Delsarte–Yudin and Cohn–Woo three-point bounds for 11 particles on the sphere S² with the logarithmic repulsion −ln r

N = 11 classical particles lie on the unit sphere in ℝ³, and r is the chord between two. The energy E sums −ln r over all 55 pairs, and E₀ is its minimum.

Bounds are rounded outwards (lower ones down, upper ones up). The percentages that pairs and triples leave or close come from the printed bounds.

With t = x·y = 1 − r²/2, a pair has f(t) = −½ ln(2 − 2t). The zonal polynomials of S² are P₁ = t, P₂ = (3t² − 1)/2, P₃ = (5t³ − 3t)/2, P₄ = (35t⁴ − 30t² + 3)/8, P₅ = (63t⁵ − 70t³ + 15t)/8, … By the addition theorem, each structure factor S_k = 1 + (2/11) Σ_pairs P_k(t) is a sum of squares. For h = Σ c_k P_k,
E = 60.5 c₀ − 5.5 h(1) + Σ_pairs (f − h) + 5.5 Σ_(k≥1) c_k S_k,
so E₀ ≥ 60.5 c₀ − 5.5 h(1) if h ≤ f and c₁, c₂, … ≥ 0.

Where should h touch f? The uniform moments are ⟨t^j⟩ = 0, 1/3, 0, 1/5, 0, … If S₁ to S_m vanished, a particle's 10 partners would have Σ t^j = 11⟨t^j⟩ − 1 = −1, 8/3, −1, 6/5, −1, … up to j = m. Rule m, the Gauss or Radau quadrature for these sums, puts w partners at each root t of a polynomial. As f's derivatives are nonnegative, its Hermite interpolant there is an h ≤ f. Each has c_k ≥ 0, and proves E₀ ≥ 5.5 Σ w f. The last column is the rule's own 1 + Σ w P_(m+1)(t), which no real configuration can make negative. All entries are calculated from the unrounded t and w.
m | polynomial | t (w) | f(t) | lower bound | S_(m+1)
1 | 10t + 1 | −1/10 (10) | −0.3942 | −21.69 | −3.9
2 | (t + 1)(27t − 5) | −1 (2.41), 5/27 (7.59) | −0.6931, −0.2442 | −19.372 | −3.4
3 | 21t² + 6t − 5 | −0.651 (4.58), 0.366 (5.42) | −0.5974, −0.1191 | −18.593 | −1.2
4 | (t + 1)(25t² + 2t − 5) | −1 (0.81), −0.489 (4.39), 0.409 (4.8) | −0.6931, −0.5456, −0.08360 | −18.4846 | 0.92
At m = 5, 10t³ + 15t² − 3 has a root outside (−1, 1). Rule 4 has S₆ = 4.7, S₇ = −0.66, S₈ = 0.12, S₉ = 0.40, S₁₀ = 1.5. Imposing S_k ≥ 0 up to k = 18 gives −18.4793.

For an explicit h of degree 4, round the nodes to −1, −0.5, −0.5, 0.4, 0.4 (doubled where h is tangent). Calculated unrounded and shown to 6 decimals, f's divided differences are
order 0: −0.693147, −0.549306, −0.549306, −0.091161, −0.091161
order 1: 0.287682, 0.333333, 0.50905, 0.833333
order 2: 0.091303, 0.195241, 0.360314
order 3: 0.074242, 0.183415
order 4: 0.077981
h = −0.693147 + 0.287682(t + 1) + 0.091303(t + 1)(t + 0.5) + 0.074242(t + 1)(t + 0.5)² + 0.077981(t + 1)(t + 0.5)²(t − 0.4)
= −0.349051 + 0.497943t + 0.274878t² + 0.199011t³ + 0.077981t⁴
= −0.241829 + 0.61735 P₁ + 0.227812 P₂ + 0.079604 P₃ + 0.017824 P₄.
Here f − h = (t + 1)(t + 0.5)²(t − 0.4)² f⁽⁵⁾(ξ)/120 ≥ 0, h(1) = 0.700761 and E₀ ≥ −18.485.

Could real particles follow rule 4? Call its shells A, B, C. The polynomials ℓ_a = Σ ℓ_ak P_k that are 1 on shell a and 0 on the others are 0.1852 + 0.1111 P₁ + 0.9259 P₂, 0.1649 − 1.2879 P₁ − 1.4528 P₂, 0.6499 + 1.1768 P₁ + 0.5269 P₂. Sums of their products would be uniform averages, so a pair in shell c, at t, would carry 11 Σ ℓ_ak ℓ_bk P_k(t)/n_k − ℓ_a(1)δ_bc − ℓ_b(1)δ_ac triangles with the other sides a and b, where n_k = 1, 3, 5 counts harmonics. The table uses the unrounded t and ℓ, and takes each triangle on one of its sides.
ab on c | Gram determinant | count
AA on A | −4 | −0.226
AB on A | −2.217 | 0.477
AC on A | −0.349 | −0.436
BB on A | −0.956 | −1.14
BC on A | −0.006 | 5.052
CC on A | −0.669 | 0.179
BB on B | 0.049 | 1.82
BC on B | 0.55 | 1.781
CC on B | 0.263 | 2.077
CC on C | 0.635 | 1.864
The count is negative for AA on A, AC on A and BB on A. The count is positive, although a negative determinant forbids the triangle, for AB on A, BC on A and CC on A.

For three distinct particles x, y, z let u = x·y, v = x·z, p = y·z − uv and q = (1 − u²)(1 − v²). The zonal polynomials of the azimuths about x become Q₀ = 1, Q₁ = p, Q₂ = 2p² − q, Q₃ = 4p³ − 3pq, Q₄ = 8p⁴ − 8p²q + q², Q₅ = 16p⁵ − 20p³q + 5pq², … Averaged over triples, M_k[i, j] = 9⟨u^i v^j Q_k⟩ + ⟨u^(i+j) (1 − u²)^k⟩ is positive semidefinite, by the same addition theorem, and the Gram determinant requires q ≥ p². A semidefinite program adds this up to total degree D, and interval arithmetic verifies its bound.
D | moments | nearest shells t (w) with w > 0.06, uncertified | lower bound | seconds
8 | 40 | …, −0.97 (0.4), −0.63 (1.7), −0.39 (2.9), 0.23 (0.1), 0.42 (4.5) | −18.4727 | 0.2
10 | 66 | …, −0.69 (0.6), −0.46 (3.5), −0.01 (0.4), 0.41 (4.1), 0.52 (0.5) | −18.4593 | 0.3
12 | 101 | …, −0.53 (2.3), −0.35 (1.8), 0.2 (0.7), 0.43 (4), 0.58 (0.1) | −18.4516 | 0.8
14 | 146 | …, −0.44 (3), −0.14 (0.4), 0.3 (1.2), 0.44 (3.4), 0.59 (0.1) | −18.4477 | 2.2
16 | 203 | …, −0.48 (2.8), −0.31 (0.9), 0.17 (0.4), 0.37 (2.2), 0.48 (2.1) | −18.4461 | 17

The best of 1000 numerical descents has, numerically, the point group C2v and 5 kinds of site (4 + 2 + 2 + 2 + 1), with t from −0.999 to 0.528. Its verified energy gives −18.4461 ≤ E₀ ≤ −18.4204. Random positions average −10.623, so the correlation energy (the amount that the upper bound saves) is 7.797. Pairs alone leave 0.76% of the correlation energy. Triples close 11.2% of that at D = 8, 34.0% at D = 10, 47.0% at D = 12, 53.7% at D = 14 and 56.4% at D = 16, leaving 0.33%.

At D = 10 the gain over pairs (uncertified) falls to 94% without M₀, 4% without M₁, 31% without M₂, 27% without M₃ and 91% without M₄. It stays above 95% without any one of q ≥ p² and M₅. At D = 16, S₁ to S₈ are 0, 0.0023, 0, 0.12, 1.2, 3.6, 0.24, 0.19 in the relaxed optimum (where 0 means under 10⁻⁴) and 0, 0.0031, 0.020, 0.13, 1.3, 3.2, 0.33, 0.24 in the trial. On the trial, the certificate's slack comes from M₂ (22%), M₃ (21%), M₄ (20%), penalized triangles (18%), M₀ (14%) and smaller terms (5%). No pair's slack can exceed the gap, so interval bounds on it show that a ground state has every r ≥ 0.4.